Order of two Bloch levels at A in a hexagonal lattice with space group P3̄1m

A particle in the infinite continuum has H = −∇² + V, with

V = 0.3 C₁ − 0.2 C₂
C₁ = cos x + cos y + cos(x − y)
C₂ = cos(2x − y − z) + cos(x − 2y + z) + cos(x + y + z)

The coordinates are the phases bᵢ·r of the cell's reciprocal basis, so ∇² = ∂x² + ∂x∂y + ∂y² + 0.5∂z², with energies in units of ħ²b₁²/2m. Reciprocal vectors G = (h, j, l) have integer entries, and |G|² = h² + hj + j² + 0.5l².

At Bloch vector k = (0, 0, 1/2), sector A is even under (x, y, z) → (−x, −x + y, z) and (−x + y, y, −z). Sector B is even under (−x, −x + y, z), and odd under (−x + y, y, −z). Bound their lowest levels, E_A and E_B, and Δ = E_B − E_A.

Bounds are rounded outwards (lower ones down, upper ones up). Percentages and bounds on Δ come from the printed numbers.

Term by term V ≥ −(0.3×3 + 0.2×3) = −1.5, and subdividing the cell proves V ≥ v = −1.06.

Sector A has symmetrized waves of kinetic energy 0.125, 1.125, 1.125, …, of which ten are needed.

function | kinetic energy t | mean square
f₁ = cos(z/2) | 0.125 | 1/2
f₂ = [cos x + cos y + cos(x − y)] cos(z/2) | 1.125 | 3/4
f₃ = [cos x + cos y + cos(x − y)] cos(3z/2) | 2.125 | 3/4
f₄ = cos(2x − y + z/2) + cos(x − 2y − z/2) + cos(x + y − z/2) | 3.125 | 3/2
f₅ = cos(2x − y − z/2) + cos(x − 2y + z/2) + cos(x + y + z/2) | 3.125 | 3/2
f₆ = [cos 2x + cos 2y + cos(2x − 2y)] cos(z/2) | 4.125 | 3/4
f₇ = cos(2x − y − 3z/2) + cos(x − 2y + 3z/2) + cos(x + y + 3z/2) | 4.125 | 3/2
f₈ = [cos 2x + cos 2y + cos(2x − 2y)] cos(3z/2) | 5.125 | 3/4
f₉ = cos(3x − 2y − z/2) + cos(3x − y − z/2) + cos(2x − 3y + z/2) + cos(2x + y + z/2) + cos(x − 3y + z/2) + cos(x + 2y + z/2) | 7.125 | 3
f₁₀ = cos(3x − 2y − 3z/2) + cos(3x − y − 3z/2) + cos(2x − 3y + 3z/2) + cos(2x + y + 3z/2) + cos(x − 3y + 3z/2) + cos(x + 2y + 3z/2) | 8.125 | 3

C₁f₁ = f₂
C₂f₁ = (1/2) f₅ + (1/2) f₇
Vf₁ = 0.3 f₂ − 0.1 f₅ − 0.1 f₇
C₁f₂ = (3/2) f₁ + f₂ + (1/2) f₄ + (1/2) f₅ + (1/2) f₆
C₂f₂ = (1/2) f₂ + (1/2) f₃ + (1/2) f₆ + (1/2) f₈ + (1/4) f₉ + (1/4) f₁₀
Vf₂ = 0.45 f₁ + 0.2 f₂ − 0.1 f₃ + 0.15 f₄ + 0.15 f₅ + 0.05 f₆ − 0.1 f₈ − 0.05 f₉ − 0.05 f₁₀

So f₁ has energy θ = 0.125, and squared couplings (after normalization) w₂ = 0.3²×(3/2) = 0.135, w₅ = 0.1²×3 = 0.03 and w₇ = 0.1²×3 = 0.03. Orthogonal to f₁ and f₂, H ≥ t + v ≥ 1.125 − 1.06 = 0.065. So E = −0.015 is a lower bound if the Schur complement of H − E on f₁ and f₂ is nonnegative. Each other function lowers that by at most the product of its couplings over t + v − E, which leaves 1/2 × [[a, b], [b, c]], with
a = 0.14 − 0.03/2.08 − 0.03/3.08 ≥ 0.1158
c = 2.01 − 0.015/1.08 − 0.135/2.08 − 0.00375/3.08 − 0.015/4.08 − 0.015/6.08 − 0.015/7.08 ≥ 1.9217
|b| = |0.45 + 0.045/2.08| ≤ 0.4717
As a > 0 and ac ≥ b², E_A ≥ −0.015. From above, f₁ + u f₂ has energy (0.125 + 0.9 u + 1.9875 u²)/(1 + 1.5 u²), and u = −0.23 gives E_A ≤ 0.022.

Sector B starts at t = 0.125, 1.125, 1.125, …, of which ten are needed.

function | t | mean square
g₁ = sin(z/2) | 0.125 | 1/2
g₂ = [cos x + cos y + cos(x − y)] sin(z/2) | 1.125 | 3/4
g₃ = [cos x + cos y + cos(x − y)] sin(3z/2) | 2.125 | 3/4
g₄ = sin(2x − y + z/2) − sin(x − 2y − z/2) − sin(x + y − z/2) | 3.125 | 3/2
g₅ = sin(2x − y − z/2) − sin(x − 2y + z/2) − sin(x + y + z/2) | 3.125 | 3/2
g₆ = [cos 2x + cos 2y + cos(2x − 2y)] sin(z/2) | 4.125 | 3/4
g₇ = sin(2x − y − 3z/2) − sin(x − 2y + 3z/2) − sin(x + y + 3z/2) | 4.125 | 3/2
g₈ = [cos 2x + cos 2y + cos(2x − 2y)] sin(3z/2) | 5.125 | 3/4
g₉ = sin(3x − 2y − z/2) + sin(3x − y − z/2) − sin(2x − 3y + z/2) − sin(2x + y + z/2) − sin(x − 3y + z/2) − sin(x + 2y + z/2) | 7.125 | 3
g₁₀ = sin(3x − 2y − 3z/2) + sin(3x − y − 3z/2) − sin(2x − 3y + 3z/2) − sin(2x + y + 3z/2) − sin(x − 3y + 3z/2) − sin(x + 2y + 3z/2) | 8.125 | 3

C₁g₁ = g₂
C₂g₁ = (1/2) g₅ − (1/2) g₇
Vg₁ = 0.3 g₂ − 0.1 g₅ + 0.1 g₇
C₁g₂ = (3/2) g₁ + g₂ + (1/2) g₄ − (1/2) g₅ + (1/2) g₆
C₂g₂ = −(1/2) g₂ + (1/2) g₃ − (1/2) g₆ + (1/2) g₈ + (1/4) g₉ − (1/4) g₁₀
Vg₂ = 0.45 g₁ + 0.4 g₂ − 0.1 g₃ + 0.15 g₄ − 0.15 g₅ + 0.25 g₆ − 0.1 g₈ − 0.05 g₉ + 0.05 g₁₀

Here θ = 0.125, and w₂ = 0.3²×(3/2) = 0.135, w₅ = 0.1²×3 = 0.03 and w₇ = 0.1²×3 = 0.03. Keeping g₁ and g₂, with E = 0.015 below 1.125 − 1.06:
a = 0.11 − 0.03/2.05 − 0.03/3.05 ≥ 0.0855
c = 2.265 − 0.015/1.05 − 0.135/2.05 − 0.09375/3.05 − 0.015/4.05 − 0.015/6.05 − 0.015/7.05 ≥ 2.1458
|b| = |0.45 − 0.045/2.05| ≤ 0.4281
As a > 0 and ac ≥ b², E_B ≥ 0.015. From above, g₁ + u g₂ has energy (0.125 + 0.9 u + 2.2875 u²)/(1 + 1.5 u²), and u = −0.2 gives E_B ≤ 0.035.

So far −0.007 ≤ Δ ≤ 0.05, which leaves the order open. Now let P project on a sector's n functions of least kinetic energy, listed above or not. Ritz's upper bound ignores the rest. Schur's lower bound keeps the couplings to them, but lowers V to −1.06 among them. Aronszajn's lowers W = V + 1.06 ≥ 0 to WP(PWP)⁻¹PW, and also bounds the second level, which Temple's inequality needs.

sector | n | Ritz (upper) | Schur | Aronszajn | Temple | (upper − best lower)/splitting | time
A | 1 | 0.13 | −0.29 | −0.22 | no bound | 1431% | 4 ms
A | 3 | 0.022 | −0.016 | −0.013 | −0.091 | 143% | 4 ms
A | 7 | 0.0037 | −0.0064 | −0.0062 | −0.0289 | 40% | 5 ms
A | 19 | −0.00388 | −0.00412 | −0.00411 | −0.00558 | 0.94% | 5 ms
A | 44 | −0.0040792 | −0.0040808 | −0.0040808 | −0.0041001 | 0.0065% | 9 ms
A | 100 | −0.00408063 | −0.00408064 | −0.00408064 | −0.00408065 | 4.1×10⁻⁵% | 19 ms
B | 1 | 0.13 | −0.29 | −0.22 | no bound | 1431% | 4 ms
B | 3 | 0.035 | 0.014 | 0.015 | −0.034 | 82% | 4 ms
B | 7 | 0.029 | 0.017 | 0.017 | −0.008 | 49% | 4 ms
B | 19 | 0.02052 | 0.02035 | 0.02035 | 0.01933 | 0.70% | 5 ms
B | 44 | 0.0203743 | 0.0203728 | 0.0203728 | 0.0203543 | 0.0061% | 8 ms
B | 100 | 0.02037298 | 0.02037297 | 0.02037297 | 0.02037297 | 4.1×10⁻⁵% | 19 ms

Hence 0.02445360 ≤ Δ ≤ 0.02445362, and A is lower. Among all the levels at this k (uncertified), E_A is band 1 and E_B is band 2.

First-order perturbation theory gives Δ = 0, missing the splitting. Second order gives 0.125 − 0.135/1 − 0.03/3 − 0.03/4 ≈ −0.0275 for A, which is provably too low, by about 96% of |Δ|. For B it gives 0.125 − 0.135/1 − 0.03/3 − 0.03/4 ≈ −0.0275, which is provably too low, by about 196% of |Δ|.

Against E_A ≈ −0.00408, at n = 7 the Ritz value, 0.00364, is 0.00772 too high and the Schur bound, −0.00639, is 0.00231 too low. The omitted part of the state has mean kinetic energy 4.3 and mean potential −0.1 (uncertified), where the bound assumes −1.06. Giving every omitted function the least of their kinetic energies, 4.125, makes the Schur bound −0.00695, which multiplies its error by 1.2. Using the floor −1.5 instead makes the Schur bound −0.00803, which multiplies its error by 1.7.